Gap of a frustration-free condensate with 2 modes

N bosons with annihilators a, b have the Hamiltonian H/N, where H = 2B₁†B₁ + B₂†B₂ + 3B₃†B₃ and
B₁ = a² − 2ab
B₂ = a² − 4b²
B₃ = ab − 2b²
Bound the least nonzero level Δ as N → ∞.

All bounds are rounded outwards (lower ones down, upper ones up). The percentage width comes from the printed bounds.

H is a sum of positive terms hᵢⱼ, one for each pair of particles. On monomials in the creation operators it acts by differentiation, and is an integer matrix. Two particles: H = [[6,−4,−8], [−8,11,−12], [−8,−6,56]] on a²,ab,b². So a pair term has norm at most 58.461.

Upper bounds. A condensate φ on which every B vanishes has zero energy. Move one boson to an eigenvector of the weighted sum of ∇B∇Bᵀ/|φ|². That state is an eigenstate of H/N up to an error of order 1/√N, so each nonzero eigenvalue x is at least Δ. For example, by amplitudes a:b,
2:1 has [[27,−54], [−54,108]]/5, x(x − 27) = 0, so Δ ≤ 27.

Lower bounds. H² sums products of pair terms that coincide (≥ 0), share one particle (T) or are disjoint (R ≥ 0). If T + tR ≥ κH for n particles and some fixed t, averaging over the n-subsets of N particles gives T + tR(n − 3)/(N − 3) ≥ κH(N − 2)/(n − 2). For large N the left side is at most H², so Δ ≥ κ/(n − 2). For n = 3, κ is the least generalized eigenvalue away from the zero mode. On the class of connected states on which H acts:
a³,a²b,ab²,b³: H = [[18,−8,−8,0], [−24,28,−20,−24], [−24,−20,78,−36], [0,−8,−12,168]], T = [[312,−168,−160,480], [−504,986,−860,−2640], [−480,−860,3386,−6156], [480,−880,−2052,19032]], 2κ³ − 343κ² + 14327κ − 151844 = 0, κ = 16.47
So Δ ≥ 16.4.
For n = 4, t = 1, κ is the least generalized eigenvalue away from the zero mode. On the class of connected states on which H acts:
a⁴,a³b,a²b²,ab³,b⁴: H = [[36,−12,−8,0,0], [−48,51,−28,−24,0], [−48,−42,106,−48,−48], [0,−24,−32,201,−72], [0,0,−8,−18,336]], T + R = [[1464,−648,−352,672,384], [−2592,3858,−2424,−3360,3072], [−2112,−3636,10412,−10584,−15072], [2688,−3360,−7056,33318,−32688], [384,768,−2512,−8172,94944]], κ = 36.94
So Δ ≥ 18.4.

Lower bounds on Δ as n grows. Knabe's version uses only the n-particle gap ε and the pair term's norm, and the other columns are κ/(n − 2):
n | largest matrix | gap ε of H ≥ | Knabe (ε − 58.461)/(n − 2) | t = 0 | t = 1 | t = 100 | seconds
3 | 4 | 35.26 | none | 16.4 | 16.4 | 16.4 | 0.01
4 | 5 | 60.18 | 0.8595 | 16.5 | 18.4 | 26.65 | 0.01
5 | 6 | 87.31 | 9.61 | 16.6 | 20.0 | 26.83 | 0.01
7 | 8 | 143 | 16.9078 | 16.7 | 22.0 | 26.922 | 0.02
10 | 11 | 225.7 | 20.9 | 16.7 | 23.6 | 26.956 | 0.02
15 | 16 | 361.8 | 23.3 | 16.8 | 24.8 | 26.975 | 0.02
25 | 26 | 632.5 | 24.9 | 16.8 | 25.7 | 26.986 | 0.02

So 26.986 ≤ Δ ≤ 27, a width of 0.052% of the upper bound. A worst state (uncertified) at n = 25, t = 100 has mean composition 78:22%, against 80:20% for the best condensate above.